Necessary and sufficient conditions for the well 1/(1 + r)⁸ to bind

In the continuum in three dimensions, H = −∇² − g v(r) (ħ = 1, mass ½), with v(r) = 1/(1 + r)⁸. For angular momenta ℓ = 0, 1, 2, 3, 6, 7 and 15, bound the coupling at which the first bound state appears.

Bounds and their coefficients are rounded outwards (lower bounds down, sufficient couplings up). The table of lower bounds and the errors come from the printed numbers.

With t = ln r and λ = ℓ + ½, a sector binds exactly when some w(t), which stands for √r times the radial function, has ∫(w′² + λ²w²) dt < g∫q w² dt, where q = r²v. Hölder's inequality and the sharp Sobolev inequality on the line then require g^p I(p) ≥ C(2λ)^(2p−1), with I(p) = ∫q^p dt and C = p^p Γ(p)²/((p − 1)^(p−1) Γ(2p)) (Glaser–Martin–Grosse–Thirring). p = 1 is Bargmann's condition. Below, y = 1 + r.

I(1) = ∫₁^∞ [1/y⁷ − 1/y⁸] dy = 1/6 − 1/7 = 1/42 ≈ 0.0238095, so g ≥ 84λ
I(5/4) = ∫ r^(3/2)/(1 + r)¹⁰ dr = 143π/65536 ≈ 0.00685498, so g ≥ 138.85λ^(6/5)
I(3/2) = ∫ r²/(1 + r)¹² dr = 1/495 ≈ 0.00202020, so g ≥ 159.80λ^(4/3)
I(2) = ∫₁^∞ [1/y¹³ − 3/y¹⁴ + 3/y¹⁵ − 1/y¹⁶] dy = 1/12 − 3/13 + 3/14 − 1/15 = 1/5460 ≈ 0.000183150, so g ≥ 170.64λ^(3/2)
I(3) = ∫₁^∞ [1/y¹⁹ − 5/y²⁰ + 10/y²¹ − 10/y²² + 5/y²³ − 1/y²⁴] dy = 1/18 − 5/19 + 1/2 − 10/21 + 5/22 − 1/23 = 1/605682 ≈ 1.65103×10⁻⁶, so g ≥ 163.37λ^(5/3)
I(4) = ∫₁^∞ [1/y²⁵ − 7/y²⁶ + 21/y²⁷ − 35/y²⁸ + 35/y²⁹ − 21/y³⁰ + 7/y³¹ − 1/y³²] dy = 1/24 − 7/25 + 21/26 − 35/27 + 5/4 − 21/29 + 7/30 − 1/31 = 1/63109800 ≈ 1.58454×10⁻⁸, so g ≥ 152.93λ^(7/4)
I(6) = ∫₁^∞ [1/y³⁷ − 11/y³⁸ + 55/y³⁹ − 165/y⁴⁰ + 330/y⁴¹ − 462/y⁴² + 462/y⁴³ − 330/y⁴⁴ + 165/y⁴⁵ − 55/y⁴⁶ + 11/y⁴⁷ − 1/y⁴⁸] dy = 1/36 − 11/37 + 55/38 − 55/13 + 33/4 − 462/41 + 11 − 330/43 + 15/4 − 11/9 + 11/46 − 1/47 = 1/627016810212 ≈ 1.59485×10⁻¹², so g ≥ 138.03λ^(11/6)
p → ∞ is Hardy's bound. q peaks at r ≈ 0.333, where dq/dr = −2r(3r − 1)/(1 + r)⁹ vanishes, and q ≤ 0.011124 gives g ≥ 89.895λ².

The resulting lower bounds on g are:
ℓ | p = 1 | 5/4 | 3/2 | 2 | 3 | 4 | 6 | ∞
0 | 42.0 | 60.4 | 63.41 | 60.3 | 51.4 | 45.4 | 38.7 | 22.4
1 | 126 | 225 | 274 | 313.4 | 321.1 | 310 | 290 | 202
2 | 210 | 416 | 542 | 674 | 752.3 | 760.12 | 740 | 561
3 | 294 | 624 | 849 | 1117 | 1318 | 1369.6 | 1372.2 | 1101
6 | 546 | 1312 | 1938 | 2827 | 3698 | 4046 | 4268 | 3798
7 | 630 | 1558 | 2345 | 3504 | 4694 | 5198 | 5549 | 5056
15 | 1302 | 3723 | 6175 | 10413 | 15741 | 18517 | 21001 | 21597

As v never rises, the s wave also needs √g ∫√v dr ≥ π/2 (Calogero–Cohn), and ∫√v dr = 1/3 ≈ 0.333333 gives g ≥ 22.2. Martin's s-wave condition is g² ∫v dr ∫r²v dr ≥ 1. Here ∫v dr = 1/7 ≈ 0.142857 and ∫r²v dr = 1/5 − 1/3 + 1/7 = 1/105 ≈ 0.00952381, so g ≥ 27.1.

Any trial w gives a sufficient coupling, the left side's integral over the right's. Calogero's has a kink at r = R, and the Sobolev optimizers are smooth.
ℓ = 0: √min(r/R, R/r) with R = 0.31 gives 1/0.013336, or 75.0. √sech(ln(r/0.3)) gives (3π/8)/0.0185240, or 63.599.
ℓ = 1: min(r/R, R/r)^(3/2) with R = 0.33 gives 3/0.0065524, or 458. sech²(3 ln(r/0.31)/4) gives (24/5)/0.0148043, or 324.3.
ℓ = 2: min(r/R, R/r)^(5/2) with R = 0.33 gives 5/0.0042218, or 1185. sech³(5 ln(r/0.32)/6) gives (64/7)/0.01200336, or 761.70.
ℓ = 3: min(r/R, R/r)^(7/2) with R = 0.33 gives 7/0.0030891, or 2267. sech⁵(7 ln(r/0.32)/10) gives (512/33)/0.0112042, or 1384.8.
ℓ = 6: min(r/R, R/r)^(13/2) with R = 0.33 gives 13/0.0016965, or 7663. sech⁸(13 ln(r/0.33)/16) gives (32768/935)/0.00812795, or 4311.8.
ℓ = 7: min(r/R, R/r)^(15/2) with R = 0.33 gives 15/0.0014734, or 10181. sech⁸(15 ln(r/0.33)/16) gives (98304/2431)/0.00716027, or 5647.6.
ℓ = 15: min(r/R, R/r)^(31/2) with R = 0.33 gives 31/0.00071649, or 43267. sech⁸(31 ln(r/0.33)/16) gives (1015808/12155)/0.00360679, or 23171.

A validated node count gives the true thresholds, and relative errors are measured from the middle of its interval. The table has them for the better upper bound and for the best finite p above. Its last columns share out the latter's loss, unless that is negligible, between the two inequalities, in the true state (uncertified).
ℓ | between | upper bound's error | p | its error | Hölder's share | Sobolev's
0 | 63.5610 and 63.5611 | 0.060% | 3/2 | 0.24% | 81% | 19%
1 | 322.97 and 322.98 | 0.41% | 3 | 0.58% | 63% | 37%
2 | 761.113 and 761.114 | 0.077% | 4 | 0.13% | 66% | 34%
3 | 1378.71 and 1378.72 | 0.44% | 6 | 0.47% | 55% | 45%
6 | 4309.68 and 4309.69 | 0.049% | 6 | 0.97% | 53% | 47%
7 | 5646.19 and 5646.20 | 0.025% | 6 | 1.7% | 53% | 47%
15 | 22810.6 and 22810.7 | 1.6% | 6 | 7.9% | 52% | 48%